Power iteration with two-sided bounds for a lattice exciton on two triangles that share a side

The bonds ⟨ij⟩ are 1–2, 1–3, 2–3, 2–4, 3–4. An electron hops with amplitude −t and a hole with −t′. They have energy U on the same site and V on bonded sites. Enclose the lowest eigenvalue E₀ for
  (a) t = 1; t′ = 3; U = −2; V = 0
  (b) t = 1; t′ = 2; U = −4; V = −2
  (c) t = 1; t′ = 2; U = −2; V = −1
  (d) t = 2; t′ = 2; U = −6; V = −1

Bounds are rounded outwards (lower ones down, upper ones up). Percentages come from the rounded numbers as printed.

(a) Let ψ depend on the particles' sites, in the order named. No off-diagonal element is positive, so by Perron–Frobenius some ground state is nonnegative and has every symmetry. Up to the site permutations (1 4) and (2 3), the amplitudes (with their weights) are ψ₁ on [1,1] (2), ψ₂ on [1,2] (4), ψ₃ on [1,4] (2), ψ₄ on [2,1] (4), ψ₅ on [2,2] (2), ψ₆ on [2,3] (2). The weight w counts the configurations that share an amplitude. H is symmetric for the squared norm Σ wψ², and ⟨H⟩ = Σ wψ(Hψ)/Σ wψ². On the amplitudes, H acts as
  (Hψ)₁ = −2ψ₁ − 6ψ₂ − 2ψ₄
  (Hψ)₂ = −3ψ₁ − 3ψ₂ − 3ψ₃ − ψ₅ − ψ₆
  (Hψ)₃ = −6ψ₂ − 2ψ₄
  (Hψ)₄ = −ψ₁ − ψ₃ − ψ₄ − 3ψ₅ − 3ψ₆
  (Hψ)₅ = −2ψ₂ − 6ψ₄ − 2ψ₅ − 4ψ₆
  (Hψ)₆ = −2ψ₂ − 6ψ₄ − 4ψ₅

For any positive ψ, E₀ lies between the least and the greatest ratio Hψ/ψ (Collatz–Wielandt), taken entry by entry. A well-chosen constant minus H amplifies the ground state. Apply 1 − H repeatedly, removing common factors. Each row gives valid bounds, rounded outwards, with the first entry that sets each, and the best are kept:
ψ | Hψ | least ratio | greatest ratio
(1, 1, 1, 1, 1, 1) | (−10, −11, −8, −9, −14, −12) | −14.0000 (ψ₅) | −8.0000 (ψ₃)
(11, 12, 9, 10, 15, 13) | (−114, −124, −92, −114, −166, −144) | −11.4000 (ψ₄) | −10.2222 (ψ₃)
(125, 136, 101, 124, 181, 157) | (−1314, −1424, −1064, −1364, −2006, −1740) | −11.0829 (ψ₅) | −10.4705 (ψ₂)
The last ψ has ⟨H⟩ = (−328500 − 774656 − 214928 − 676544 − 726172 − 546360)/(31250 + 73984 + 20402 + 61504 + 65522 + 49298) ≤ −10.8198.

Hence −11.0829 ≤ E₀ ≤ −10.8198, a gap of 3.0% of the trial energy's depth below the best unsymmetrized configuration (at −2). Numerically (uncertified) E₀ ≈ −10.8386, so the lower bound has 93% of the slack.

(b) Now
  (Hψ)₁ = −4ψ₁ − 4ψ₂ − 2ψ₄
  (Hψ)₂ = −2ψ₁ − 4ψ₂ − 2ψ₃ − ψ₅ − ψ₆
  (Hψ)₃ = −4ψ₂ − 2ψ₄
  (Hψ)₄ = −ψ₁ − ψ₃ − 3ψ₄ − 2ψ₅ − 2ψ₆
  (Hψ)₅ = −2ψ₂ − 4ψ₄ − 4ψ₅ − 3ψ₆
  (Hψ)₆ = −2ψ₂ − 4ψ₄ − 3ψ₅ − 2ψ₆

Apply −1 − H repeatedly:
ψ | Hψ | least ratio | greatest ratio
(1, 1, 1, 1, 1, 1) | (−10, −10, −6, −9, −13, −11) | −13.0000 (ψ₅) | −6.0000 (ψ₃)
(9, 9, 5, 8, 12, 10) | (−88, −86, −52, −82, −128, −106) | −10.6667 (ψ₅) | −9.5555 (ψ₂)
(79, 77, 47, 74, 116, 96) | (−772, −772, −456, −772, −1202, −990) | −10.4325 (ψ₄) | −9.7021 (ψ₃)
The last ψ has ⟨H⟩ = (−121976 − 237776 − 42864 − 228512 − 278864 − 190080)/(12482 + 23716 + 4418 + 21904 + 26912 + 18432) ≤ −10.1986.

Hence −10.4325 ≤ E₀ ≤ −10.1986, a gap of 3.8% of the trial energy's depth below the best unsymmetrized configuration (at −4). Numerically E₀ ≈ −10.2115, so the lower bound has 94% of the slack.

(c) Now
  (Hψ)₁ = −2ψ₁ − 4ψ₂ − 2ψ₄
  (Hψ)₂ = −2ψ₁ − 3ψ₂ − 2ψ₃ − ψ₅ − ψ₆
  (Hψ)₃ = −4ψ₂ − 2ψ₄
  (Hψ)₄ = −ψ₁ − ψ₃ − 2ψ₄ − 2ψ₅ − 2ψ₆
  (Hψ)₅ = −2ψ₂ − 4ψ₄ − 2ψ₅ − 3ψ₆
  (Hψ)₆ = −2ψ₂ − 4ψ₄ − 3ψ₅ − ψ₆

Apply −H repeatedly:
ψ | Hψ | least ratio | greatest ratio
(1, 1, 1, 1, 1, 1) | (−8, −9, −6, −8, −11, −10) | −11.0000 (ψ₅) | −6.0000 (ψ₃)
(8, 9, 6, 8, 11, 10) | (−68, −76, −52, −72, −102, −93) | −9.3000 (ψ₆) | −8.4444 (ψ₂)
(68, 76, 52, 72, 102, 93) | (−584, −663, −448, −654, −923, −839) | −9.0834 (ψ₄) | −8.5882 (ψ₁)
(584, 663, 448, 654, 923, 839) | (−5128, −5815, −3960, −5864, −8305, −7550) | −8.9989 (ψ₆) | −8.7707 (ψ₂)
The last ψ has ⟨H⟩ = −68299198/7664360 ≤ −8.9112.

Hence −8.9989 ≤ E₀ ≤ −8.9112, a gap of 1.3% of the trial energy's depth below the best unsymmetrized configuration (at −2). Numerically E₀ ≈ −8.9137, so the lower bound has 97% of the slack.

(d) Now
  (Hψ)₁ = −6ψ₁ − 4ψ₂ − 4ψ₄
  (Hψ)₂ = −2ψ₁ − 3ψ₂ − 2ψ₃ − 2ψ₅ − 2ψ₆
  (Hψ)₃ = −4ψ₂ − 4ψ₄
  (Hψ)₄ = −2ψ₁ − 2ψ₃ − 3ψ₄ − 2ψ₅ − 2ψ₆
  (Hψ)₅ = −4ψ₂ − 4ψ₄ − 6ψ₅ − 4ψ₆
  (Hψ)₆ = −4ψ₂ − 4ψ₄ − 4ψ₅ − ψ₆

Apply −2 − H repeatedly:
ψ | Hψ | least ratio | greatest ratio
(1, 1, 1, 1, 1, 1) | (−14, −11, −8, −11, −18, −13) | −18.0000 (ψ₅) | −8.0000 (ψ₃)
(12, 9, 6, 9, 16, 11) | (−144, −117, −72, −117, −212, −147) | −13.3637 (ψ₆) | −12.0000 (ψ₁)
(120, 99, 60, 99, 180, 125) | (−1512, −1267, −792, −1267, −2372, −1637) | −13.2000 (ψ₃) | −12.6000 (ψ₁)
The last ψ has ⟨H⟩ = (−362880 − 501732 − 95040 − 501732 − 853920 − 409250)/(28800 + 39204 + 7200 + 39204 + 64800 + 31250) ≤ −12.9458.

Hence −13.2 ≤ E₀ ≤ −12.9458, a gap of 3.7% of the trial energy's depth below the best unsymmetrized configuration (at −6). Numerically E₀ ≈ −12.9524, so the lower bound has 97% of the slack.